Local energies for hard-core bosons on an open ladder of four rungs

The bonds ⟨ij⟩ are 1–2, 1–3, 2–4, 3–4, 3–5, 4–6, 5–6, 5–7, 6–8, 7–8. N bosons, at most one to a site, have H = Σ [V nᵢnⱼ − t(bᵢ†bⱼ + bⱼ†bᵢ)]. Enclose the lowest eigenvalue E₀ for
  (a) N = 3; t = 1; V = −4
  (b) N = 3; t = 1 on 3–4, 5–6 and 2 elsewhere; V = 6 on 3–4, 5–6, 4 on 3–5, 4–6 and −4 elsewhere

Bounds are rounded outwards (lower ones down, upper ones up). Percentages come from the rounded numbers as printed.

(a) No off-diagonal element is positive, so by Perron–Frobenius some ground state is nonnegative and has every symmetry. Up to the site permutations (1 2)(3 4)(5 6)(7 8) and (1 7)(2 8)(3 5)(4 6), the amplitudes (with their weights) are ψ₁ on 11100000 (4), ψ₂ on 11001000 (4), ψ₃ on 11000010 (4), ψ₄ on 10110000 (4), ψ₅ on 10101000 (4), ψ₆ on 10100100 (4), ψ₇ on 10100010 (4), ψ₈ on 10100001 (4), ψ₉ on 10011000 (4), ψ₁₀ on 10010100 (4), ψ₁₁ on 10010010 (4), ψ₁₂ on 10010001 (4), ψ₁₃ on 10001100 (4), ψ₁₄ on 00111000 (4). The weight w counts the configurations that share an amplitude. H is symmetric for the squared norm Σ wψ², and ⟨H⟩ = Σ wψ(Hψ)/Σ wψ². On the amplitudes, H acts as
  (Hψ)₁ = −9ψ₁ − ψ₂ − ψ₄
  (Hψ)₂ = −ψ₁ − 5ψ₂ − ψ₃ − ψ₉ − ψ₁₀
  (Hψ)₃ = −ψ₂ − 5ψ₃ − ψ₁₁ − ψ₁₂
  (Hψ)₄ = −ψ₁ − 9ψ₄ − ψ₆ − ψ₉
  (Hψ)₅ = −8ψ₅ − ψ₆ − ψ₇ − ψ₉ − ψ₁₀
  (Hψ)₆ = −ψ₄ − ψ₅ − 4ψ₆ − ψ₈ − ψ₉ − ψ₁₀ − ψ₁₃
  (Hψ)₇ = −ψ₅ − 5ψ₇ − ψ₈ − ψ₁₁ − ψ₁₂
  (Hψ)₈ = −ψ₆ − ψ₇ − 4ψ₈ − ψ₁₁ − 2ψ₁₂
  (Hψ)₉ = −ψ₂ − ψ₄ − ψ₅ − ψ₆ − ψ₁₀ − ψ₁₁ − ψ₁₃ − ψ₁₄
  (Hψ)₁₀ = −ψ₂ − ψ₅ − ψ₆ − ψ₉ − 4ψ₁₀ − ψ₁₂ − ψ₁₄
  (Hψ)₁₁ = −ψ₃ − ψ₇ − ψ₈ − ψ₉ − ψ₁₁ − ψ₁₂ − ψ₁₃
  (Hψ)₁₂ = −ψ₃ − ψ₇ − 2ψ₈ − ψ₁₀ − ψ₁₁ − ψ₁₃
  (Hψ)₁₃ = −ψ₆ − ψ₉ − ψ₁₁ − ψ₁₂ − 5ψ₁₃ − ψ₁₄
  (Hψ)₁₄ = −ψ₉ − ψ₁₀ − ψ₁₃ − 10ψ₁₄
The row sums are −11, −9, −8, −12, −12, −10, −9, −9, −8, −10, −7, −7, −10, −13, so E₀ ≥ −13 (Gershgorin).

For any positive ψ, the lowest level is a weighted average of the entry-by-entry ratios Hψ/ψ, as the overlap of ψ with that nonnegative ground state shows. So the least ratio is a lower bound (Barta), while ⟨H⟩ is an upper bound. ψ = (3, 2, 1, 3, 3, 2, 1, 1, 2, 3, 1, 1, 2, 6) gives Hψ = (−32, −19, −9, −34, −32, −22, −11, −10, −22, −28, −9, −10, −22, −67), with ratios of about −10.67, −9.5, −9, −11.33, −10.67, −11, −11, −10, −11, −9.33, −9, −10, −11, −11.17. The least gives E₀ ≥ −34/3 ≥ −11.3334, and ⟨H⟩ = (−384 − 152 − 36 − 408 − 384 − 176 − 44 − 40 − 176 − 336 − 36 − 40 − 176 − 1608)/(36 + 16 + 4 + 36 + 36 + 16 + 4 + 4 + 16 + 36 + 4 + 4 + 16 + 144) = −333/31 ≤ −10.7419.

ψ = (6, 4, 2, 8, 6, 5, 2, 2, 5, 6, 2, 2, 5, 16) gives Hψ = (−66, −39, −18, −88, −66, −52, −22, −21, −52, −62, −20, −21, −55, −176), with ratios of about −11, −9.75, −9, −11, −11, −10.4, −11, −10.5, −10.4, −10.33, −10, −10.5, −11, −11. The least gives E₀ ≥ −11, and ⟨H⟩ = (−1584 − 624 − 144 − 2816 − 1584 − 1040 − 176 − 168 − 1040 − 1488 − 160 − 168 − 1100 − 11264)/(144 + 64 + 16 + 256 + 144 + 100 + 16 + 16 + 100 + 144 + 16 + 16 + 100 + 1024) = −5839/539 ≤ −10.8330.

Hence −11 ≤ E₀ ≤ −10.8330, a gap of 5.9% of the trial energy's depth below the best unsymmetrized configuration (at −8). Numerically (uncertified) E₀ ≈ −10.8640, so the lower bound has 81% of the slack.

(b) Now
  (Hψ)₁ = −9ψ₁ − 2ψ₂ − 2ψ₄
  (Hψ)₂ = −2ψ₁ − 5ψ₂ − 2ψ₃ − 2ψ₉ − 2ψ₁₀
  (Hψ)₃ = −2ψ₂ − 6ψ₃ − 2ψ₁₁ − 2ψ₁₂
  (Hψ)₄ = −2ψ₁ − 2ψ₆ − 2ψ₉
  (Hψ)₅ = −ψ₆ − 2ψ₇ − ψ₉ − 2ψ₁₀
  (Hψ)₆ = −2ψ₄ − ψ₅ − 4ψ₆ − 2ψ₈ − 2ψ₉ − ψ₁₀ − 2ψ₁₃
  (Hψ)₇ = −2ψ₅ − 6ψ₇ − 2ψ₈ − ψ₁₁ − 2ψ₁₂
  (Hψ)₈ = −2ψ₆ − 2ψ₇ − 4ψ₈ − 2ψ₁₁ − 3ψ₁₂
  (Hψ)₉ = −2ψ₂ − 2ψ₄ − ψ₅ − 2ψ₆ − ψ₁₀ − 2ψ₁₁ − 2ψ₁₃ − 2ψ₁₄
  (Hψ)₁₀ = −2ψ₂ − 2ψ₅ − ψ₆ − ψ₉ + 4ψ₁₀ − 2ψ₁₂ − 2ψ₁₄
  (Hψ)₁₁ = −2ψ₃ − ψ₇ − 2ψ₈ − 2ψ₉ − 2ψ₁₁ − 2ψ₁₂ − 2ψ₁₃
  (Hψ)₁₂ = −2ψ₃ − 2ψ₇ − 3ψ₈ − 2ψ₁₀ − 2ψ₁₁ − 2ψ₁₃
  (Hψ)₁₃ = −2ψ₆ − 2ψ₉ − 2ψ₁₁ − 2ψ₁₂ + 4ψ₁₃ − 2ψ₁₄
  (Hψ)₁₄ = −2ψ₉ − 2ψ₁₀ − 2ψ₁₃ + 7ψ₁₄
The row sums are −13, −13, −12, −6, −6, −14, −13, −13, −14, −6, −13, −13, −6, 1, so E₀ ≥ −14.

ψ = (4, 4, 5, 2, 2, 4, 5, 6, 4, 2, 5, 5, 3, 1) gives Hψ = (−48, −50, −58, −24, −22, −50, −61, −67, −42, −24, −61, −58, −26, −11), with ratios of about −12, −12.5, −11.6, −12, −11, −12.5, −12.2, −11.17, −10.5, −12, −12.2, −11.6, −8.67, −11. The least gives E₀ ≥ −25/2 = −12.5, and ⟨H⟩ = (−768 − 800 − 1160 − 192 − 176 − 800 − 1220 − 1608 − 672 − 192 − 1220 − 1160 − 312 − 44)/(64 + 64 + 100 + 16 + 16 + 64 + 100 + 144 + 64 + 16 + 100 + 100 + 36 + 4) = −2581/222 ≤ −11.6261.

ψ = (16, 15, 16, 8, 7, 14, 17, 18, 12, 7, 16, 16, 8, 3) gives Hψ = (−190, −177, −190, −84, −74, −162, −200, −214, −142, −80, −189, −182, −90, −33), with ratios of about −11.875, −11.8, −11.875, −10.5, −10.57, −11.57, −11.76, −11.89, −11.83, −11.43, −11.81, −11.375, −11.25, −11. The least gives E₀ ≥ −107/9 ≥ −11.8889, and ⟨H⟩ = (−12160 − 10620 − 12160 − 2688 − 2072 − 9072 − 13600 − 15408 − 6816 − 2240 − 12096 − 11648 − 2880 − 396)/(1024 + 900 + 1024 + 256 + 196 + 784 + 1156 + 1296 + 576 + 196 + 1024 + 1024 + 256 + 36) ≤ −11.6799.

Hence −11.8889 ≤ E₀ ≤ −11.6799, a gap of 5.7% of the trial energy's depth below the best unsymmetrized configuration (at −8). Numerically E₀ ≈ −11.6903, so the lower bound has 95% of the slack.